When do the charges 1 and −2 bind the state (1,1,0)?

An electron in ℝ³ has H = −½Δ − 1/r_A + 2/r_B in atomic units, with A and B fixed R apart. In ξ = (r_A+r_B)/R and η = (r_B−r_A)/R, that state has axial angular momentum m = 0, one node in ξ and one node in η. We enclose the critical distance R* beyond which its energy E is negative.

Bounds are rounded outwards (lower ones down, upper ones up). Gaps and percentages come from the printed bounds, and the last table's shares are rounded down.

Far apart it is A's n = 3 parabolic state with n₁ = 1 and n₂ = 1, and E ≈ −1/18 + 2/R, whose first two terms cancel at R = 36. By scaling, a level once bound stays so as R grows. At zero energy, 2r_Ar_B·H splits into X = −∂(ξ²−1)∂ + Rξ and Y = −∂(1−η²)∂ − 3Rη. The state is bound exactly when X's second eigenvalue α and Y's second β have α + β < 0.
Put κ² = 2R and x = κ(ξ−1). Expand in Laguerre functions, f = e^(−x/2) Σ cₖLₖ(x). X is the diagonal κ(2k+1) + κ²/2 + ¼, plus D†D with D = x d/dx + ½. D†D is a sum of squares, Σ ¼[k·cₖ₋₁ − (k+1)cₖ₊₁]². On series Σ (2l+1)uₗPₗ(η) of Legendre polynomials, Y has the form Σ [(2l+1)(l²+l−3R)uₗ² + 3R(l+1)(uₗ−uₗ₊₁)²]. Dropping squares lowers every eigenvalue, setting coefficients to zero raises it, and the negative pivots of Gaussian elimination count a form's negative eigenvalues. Forms are shown rounded, but their pivots come from the exact ones.

Take κ = 8, so R = 32, and drop the squares that reach k ≥ 4 or l ≥ 11. X − 57 leaves a tail ≥ 47.2 and
−16.75c₀² − 0.75c₁² + 15.25c₂² + 31.25c₃² + 0.25c₁² + 0.25(c₀ − 2c₂)² + 0.25(2c₁ − 3c₃)²,
with the pivots −16.5 (c₀), 0.500 (c₁), 16.3 (c₂), 29.0 (c₃), so α ≥ 57. Y + 57 leaves a tail ≥ 93.0 and this matrix:
l | diagonal | to l+1 | pivot
0 | 57 | −96 | 57.0
1 | 177 | −192 | 15.3
2 | 315 | −288 | −2092
3 | 483 | −384 | 523
4 | 693 | −480 | 411
5 | 957 | −576 | 396
6 | 1287 | −672 | 450
7 | 1695 | −768 | 691
8 | 2193 | −864 | 1339
9 | 2793 | −960 | 2236
10 | 2451 | – | 2039
With one negative pivot, β ≥ −57, so R* ≥ 32.

Take κ = 8.3, so R = 34.445, and zero the coefficients with k ≥ 4 or l ≥ 11. X − 61 leaves the form
−18.01c₀² − 1.405c₁² + 15.20c₂² + 31.80c₃² + 0.25c₁² + 0.25(c₀ − 2c₂)² + 0.25(2c₁ − 3c₃)² + 0.25(3c₂)² + 0.25(4c₃)²,
with the pivots −17.8 (c₀), −0.155 (c₁), 18.5 (c₂), 52.6 (c₃), so α < 61. Y + 61 leaves this matrix:
l | diagonal | to l+1 | pivot
0 | 61 | −103.3 | 61.0
1 | 189 | −206.7 | 13.9
2 | 335 | −310.0 | −2727
3 | 511 | −413.3 | 546
4 | 729 | −516.7 | 416
5 | 1001 | −620.0 | 360
6 | 1339 | −723.3 | 270
7 | 1755 | −826.7 | −182
8 | 2261 | −930.0 | 6013
9 | 2869 | −1033 | 2725
10 | 3591 | – | 3199
With 2 negative pivots, β < −61, so R* < 34.445.

With R tuned, longer cuts close in on R*:
Laguerre terms | Legendre terms | R* ≥ | R* < | gap/R* | time
3 | 3 | 14.2 | none | – | 10 ms
3 | 5 | 26.0 | 78.2 | 156% | 10 ms
3 | 7 | 29.0 | 36.0 | 21% | 10 ms
3 | 9 | 32.2 | 33.7 | 4.5% | 10 ms
4 | 11 | 33.473 | 33.487 | 0.042% | 10 ms
6 | 13 | 33.484557 | 33.484649 | 0.00027% | 20 ms
9 | 15 | 33.4846374 | 33.4846384 | 3.0×10⁻⁶% | 30 ms
The estimate 36 was 7.5% too large.

Past 33.5, separation at E < 0 encloses the energy:
R | E | share of −1/18, at least | large-R series
37 | [−0.00448, −0.00447] | 8.0% | −0.00150
44 | [−0.0118, −0.0117] | 21% | −0.0101
54 | [−0.0194, −0.0193] | 34% | −0.0185
67 | [−0.0262, −0.0261] | 46% | −0.0257
100 | [−0.0357, −0.0356] | 64% | −0.0356
170 | [−0.0439, −0.0438] | 78% | −0.0438